H₂⁺ in a hard spheroid

Let r₁ and r₂ be the distances from z = −1 and z = 1 on the axis. An electron is kept to r₁ + r₂ < 10, with ψ = 0 on the boundary and H = −½∇² − 1/r₁ − 1/r₂, in atomic units. Enclose E, the lowest level with L_z = 2, in the 3D continuum.

Bounds are rounded outwards (lower ones down, upper ones up), as are the least and greatest ratios before they are added. Gaps come from the printed numbers.

Removing the wall and merging the charges gives E ≥ −2/9.

With ξ, η = (r₁ ± r₂)/2 and ψ = (x + iy)² f(ξ)g(η), 2r₁r₂(H − ε)ψ/ψ = α(ξ) + β(η), where
  αf = (1 − ξ²)f″ − 6ξf′ − (2εξ² + 4ξ)f,
  βg = (η² − 1)g″ + 6ηg′ + 2εη²g.
For positive f and g that vanish at the wall, min α + min β ≥ 0 proves E ≥ ε, and max α + max β ≤ 0 proves E ≤ ε, since (H − ε)ψ/ψ then has one sign (Barta). Put ξ = 1 + 4t in f and η = 1 − 2t in g, with derivatives in t from now on. When a quotient's numerator and denominator are expanded in t^j(1 − t)^(n − j), it is a weighted mean of the ratios of their coefficients.

At ε = 0.01:
  αf = −(½t + t²)f″ − (1.5 + 6t)f′ − (4.02 + 16.16t + 0.32t²)f, and a finite α needs f″(1) = −5f′(1),
  f = (1 − t)(16 − 28t + 20t² − 7t³ + t⁴) = 16 − 44t + 48t² − 27t³ + 8t⁴ − t⁵,
  α = (1.68 − 8t + 35.46t² − 65.6t³ + 52.7t⁴ − 13.92t⁵ − 0.32t⁶)/(16 − 28t + 20t² − 7t³ + t⁴),
  with ratios 1.68/16 ≈ 0.105, 2.08/68 ≈ 0.031, 20.66/120 ≈ 0.172, 29.84/113 ≈ 0.264, 13.86/60 ≈ 0.231, 6.6/17 ≈ 0.388, 2/2 ≈ 1.000.
  βg = −(t − t²)g″ − (3 − 6t)g′ + (0.02 − 0.08t + 0.08t²)g,
  g = 1,
  β = 0.02 − 0.08t + 0.08t²,
  with ratios 0.02/1 ≈ 0.020, −0.04/2 ≈ −0.020, 0.02/1 ≈ 0.020.
Since 0.03 − 0.02 > 0, E ≥ 0.01.

At ε = 0.04:
  αf = −(½t + t²)f″ − (1.5 + 6t)f′ − (4.08 + 16.64t + 1.28t²)f,
  f = (1 − t)(30 − 49t + 31t² − 9t³ + t⁴) = 30 − 79t + 80t² − 40t³ + 10t⁴ − t⁵,
  α = (−3.9 − 26.78t + 102.98t² − 123.9t³ + 56t⁴ − 5.12t⁵ − 1.28t⁶)/(30 − 49t + 31t² − 9t³ + t⁴),
  with ratios −3.9/30 ≈ −0.130, −50.18/131 ≈ −0.383, −89.42/236 ≈ −0.379, −57.78/225 ≈ −0.257, −24.12/120 ≈ −0.201, −10.2/34 ≈ −0.300, −2/4 ≈ −0.500.
  βg = −(t − t²)g″ − (3 − 6t)g′ + (0.08 − 0.32t + 0.32t²)g,
  g = 1,
  β = 0.08 − 0.32t + 0.32t²,
  with ratios 0.08/1 ≈ 0.080, −0.16/2 ≈ −0.080, 0.08/1 ≈ 0.080.
Since −0.13 + 0.08 < 0, E ≤ 0.04.

Polynomials fitted to flatten α and β do better, and are checked exactly. Numerical solutions guide the fits and each ε. The ranges are taken at ε ≈ E, and gaps are relative to the rise 0.244 above the free level for charge 2. Degrees 2 and 3 gave no enclosure.
degree | range of α | range of β | lower | upper | relative gap | seconds
4 | 0.23 | 1.0e-8 | 0.002 | 0.030 | 0.11 | 0.3
6 | 0.033 | 1.7e-12 | 0.0208 | 0.0232 | 0.0098 | 0.2
8 | 0.0035 | 5.0e-16 | 0.02166 | 0.02190 | 9.8e-4 | 0.2
11 | 1.1e-4 | 2.0e-16 | 0.0217727 | 0.0217800 | 3.0e-5 | 0.2
15 | 9.8e-7 | 3.0e-16 | 0.021776252 | 0.021776317 | 2.7e-7 | 0.2
20 | 2.4e-9 | 3.0e-16 | 0.02177628398 | 0.02177628415 | 7.0e-10 | 0.3
α and β approach the separation constants −0.006218 and 0.006218 (uncertified).

Varying the wall's ξ:
wall's ξ | lower | upper
3.8 | 0.374576 | 0.374577
5 | 0.021776 | 0.021777
6.6 | −0.133519 | −0.133516
8.2 | −0.184801 | −0.184793